A lower bound worked in full for PbH₂⁻ with Pb–H1 at 2.7 Å, (3e, 3o)

The model geometry is C2v, with these bond lengths in Å: each Pb–H 1.89. Angle: H1–Pb–H2 90°. From there Pb–H1 is set to 2.7 Å, the pieces moving rigidly. H is the Coulomb Hamiltonian of 3 electrons in the 3 natural orbitals of a ²A″ CASSCF/def2-TZVP (core potential on Pb) solution, with 11 inner orbitals (8 a′, 3 a″) kept full.

Orbitals (Cs labels; main atomic weights):
1 (a′): σ(Pb–H1); H1 1s 63%, Pb 6p 35%
2 (a″): Pb 6pπ
3 (a′): σ*(Pb–H1); Pb 6p 58%, H1 1s 36%

With E_pq = Σ_σ a†_pσ a_qσ, and leaving out the constant energy of the nuclei and inner orbitals, H = Σ h_pq E_pq + ½ Σ (pq|rs)(E_pq E_rs − δ_qr E_ps). The integrals below, rounded to whole millihartrees (mEh), define this finite model, whose lower bounds say nothing about the continuum. Those not related to them by permutation symmetry are zero.
h₁₁ = −693, h₂₂ = −425, h₃₃ = −453, h₁₃ = −103
(11|11) = 390, (22|22) = 267, (33|33) = 353, (11|22) = 190, (11|33) = 357, (22|33) = 213
(12|12) = 5, (13|13) = 123, (23|23) = 10
(11|13) = 122, (12|23) = −6, (13|22) = −31, (13|33) = 95

Enclose its lowest doublet energy E by a trial state and a certificate short enough to check.

Energy bounds are rounded outwards (lower ones down, upper ones up), and floors on eigenvalues and the certificate's constant are rounded down. Gaps come from the printed energies.

The determinant Φ with occupations |210⟩ has E₀ = 2h₁₁ + h₂₂ + (11|11) + 2(11|22) − (12|12) = −1046. These orthogonal functions have its spin:
E₃₁²Φ/2, with coupling to Φ (13|13) = 123, lies −2h₁₁ + 2h₃₃ − (11|11) + (33|33) − 2(11|22) + 2(22|33) + (12|12) − (23|23) = 484 above it
On Φ and these, H − E₀ has the lower triangle [0; 123, 484]. The coefficients 1, −0.24 give E ≤ −1046 − 31.1616/1.0576 ≤ −1075.46. Full CI, which is numerically exact, gives E ≤ −1075.989, so the correlation energy E₀ − E is 29.989 mEh.

On 3 electrons, H is a sum over pairs of K = (h + h′)/2 + v, where h and h′ act on the pair's two electrons and v is their repulsion. A doublet has on average 1.5 singlet and 1.5 triplet pairs. Each costs at least K's lowest eigenvalue for its spin (the D condition). The normalized pair 11 has 2×(−693)/2 + 390 = −303.0, and 12 has (−693 − 425)/2 + 190 ± 5. Here are K's blocks, as rounded lower triangles, each with a floor on its eigenvalues that was proved by exact elimination.
Singlet 11, 13, 22, 33: [−303.0; 99.7, −93.0; 5.0, −8.5, −158.0; 123.0, 61.5, 10.0, −100.0] ≥ −377.1
Singlet 12, 23: [−364.0; −88.5, −216.0] ≥ −405.4
Triplet 12, 23: [−374.0; 76.5, −236.0] ≥ −408.1
Triplet 13: −339.0
So E ≥ −1.5×405.4 − 1.5×408.1 ≥ −1220.3, a gap of 481% of the correlation energy.

Holes give the Q condition. The full shell has the Fock elements F₁₁ = −693 + 390 + 2×190 − 5 + 2×357 − 123 = 663, F₂₂ = −425 + 267 + 2×190 − 5 + 2×213 − 10 = 633, F₃₃ = −453 + 353 + 2×357 − 123 + 2×213 − 10 = 907 and F₁₃ = 58, and the energy tr(h + F) = 632. Its 3 holes have −F for h and the same repulsion, and form 1.5 singlet and 1.5 triplet pairs.
Singlet 11, 13, 22, 33: [−273.0; 131.5, −305.0; 5.0, −8.5, −366.0; 123.0, 93.3, 10.0, −554.0] ≥ −607.7
Singlet 12, 23: [−453.0; −66.0, −547.0] ≥ −581.1
Triplet 12, 23: [−463.0; 54.0, −567.0] ≥ −590.0
Triplet 13: −551.0
So E ≥ 632 − 1.5×607.7 − 1.5×590.0 ≥ −1164.6, a gap of 295%.

Subtracting squares first does better. Let γ_pq = ⟨E_pq⟩ and Γ_pq,rs = Σ_στ ⟨a†_pσ a†_qτ a_sτ a_rσ⟩ = Γ_qp,sr = Γ_rs,pq in a real state, so that ⟨H⟩ = Σ h_pq γ_pq + ½ Σ (pr|qs) Γ_pq,rs. ‖B‖² is ⟨B†B⟩ summed over any spin components, P†_pq = a†_p↑a†_q↓ + a†_q↑a†_p↓ (one term if p = q), and σ_pq = a†_p σ a_q with Pauli's matrices.
s₁ = ‖P†₁₃ + 0.98P†₁₁ + 0.24P†₃₃‖² = 3.018 − 1.9604γ₁₁ − 1.0576γ₃₃ − 2.44γ₁₃ + 0.4802Γ₁₁,₁₁ + Γ₁₃,₁₃ + Γ₁₃,₃₁ + 0.0288Γ₃₃,₃₃ + 1.96Γ₁₁,₁₃ + 0.2352Γ₁₁,₃₃ + 0.48Γ₁₃,₃₃
s₂ = ‖P†₂₂ + 0.02P†₁₁‖² = 1.0004 − 0.0004γ₁₁ − γ₂₂ + 0.0002Γ₁₁,₁₁ + 0.5Γ₂₂,₂₂ + 0.02Γ₁₁,₂₂
s₃ = ‖σ₁₃ − 0.32σ₃₃ − 0.24σ₃₁ + 0.08σ₂₂‖² = 0.1728γ₁₁ + 0.0192γ₂₂ + 3.3072γ₃₃ + 0.4608γ₁₃ − 2.1152Γ₁₃,₁₃ − 1.0576Γ₁₃,₃₁ − 0.0192Γ₂₂,₂₂ + 0.0512Γ₂₃,₂₃ + 0.1024Γ₂₃,₃₂ − 0.3072Γ₃₃,₃₃ + 1.44Γ₁₁,₃₃ − 0.2432Γ₁₂,₂₃ − 0.1216Γ₁₂,₃₂ + 1.4592Γ₁₃,₃₃

In ⟨H⟩ − 139.4s₁ − 109.2s₂ − 47.2s₃, these coefficients change:
constant: −3.018×139.4 − 1.0004×109.2 ≥ −529.96
γ₁₁: −693 + 1.9604×139.4 + 0.0004×109.2 − 0.1728×47.2 ≈ −427.83
γ₂₂: −425 + 109.2 − 0.0192×47.2 ≈ −316.71
γ₃₃: −453 + 1.0576×139.4 − 3.3072×47.2 ≈ −461.67
γ₁₃: −206 + 2.44×139.4 − 0.4608×47.2 ≈ 112.39
Γ₁₁,₁₁: 195 − 0.4802×139.4 − 0.0002×109.2 ≈ 128.04
Γ₁₃,₁₃: 357 − 139.4 + 2.1152×47.2 ≈ 317.44
Γ₁₃,₃₁: 123 − 139.4 + 1.0576×47.2 ≈ 33.52
Γ₂₂,₂₂: 133.5 − 0.5×109.2 + 0.0192×47.2 ≈ 79.81
Γ₂₃,₂₃: 213 − 0.0512×47.2 ≈ 210.58
Γ₂₃,₃₂: 10 − 0.1024×47.2 ≈ 5.17
Γ₃₃,₃₃: 176.5 − 0.0288×139.4 + 0.3072×47.2 ≈ 186.99
Γ₁₁,₁₃: 244 − 1.96×139.4 ≈ −29.22
Γ₁₁,₂₂: 5 − 0.02×109.2 ≈ 2.82
Γ₁₁,₃₃: 123 − 0.2352×139.4 − 1.44×47.2 ≈ 22.25
Γ₁₂,₂₃: −12 + 0.2432×47.2 ≈ −0.52
Γ₁₂,₃₂: −62 + 0.1216×47.2 ≈ −56.26
Γ₁₃,₃₃: 190 − 0.48×139.4 − 1.4592×47.2 ≈ 54.21
Sharing each, unrounded, among its equal moments gives new integrals, and a new K.
Singlet 11, 13, 22, 33: [−171.76; 19.07, −93.80; 2.82, −8.49, −157.09; 22.25, 78.07, 10.00, −87.70] ≥ −177.32
Singlet 12, 23: [−177.27; −0.29, −173.44] ≥ −177.30
Triplet 12, 23: [−187.27; −0.23, −183.77] ≥ −187.29
Triplet 13: at least −160.84
So E ≥ −529.96 − 1.5×177.32 − 1.5×187.29 ≥ −1076.88, a gap of 3.0%, and with the short trial state −1076.88 ≤ E ≤ −1075.46.

What each square buys, with the weights optimized afresh each time:
square | E ≥ with those up to it | E ≥ with all but it
s₁ | −1118.6 | −1191.8
s₂ | −1096.0 | −1118.6
s₃ | −1076.9 | −1096.0

A semidefinite program over all squares of aa, a†a† and a†a (DQG) certifies −1076.314 (a gap of 1.1%, in 0.03 s). Adding T1 and T2′, the sums of two squares of cubic operators whose three-electron terms cancel, gives −1075.990 (exact but for rounding).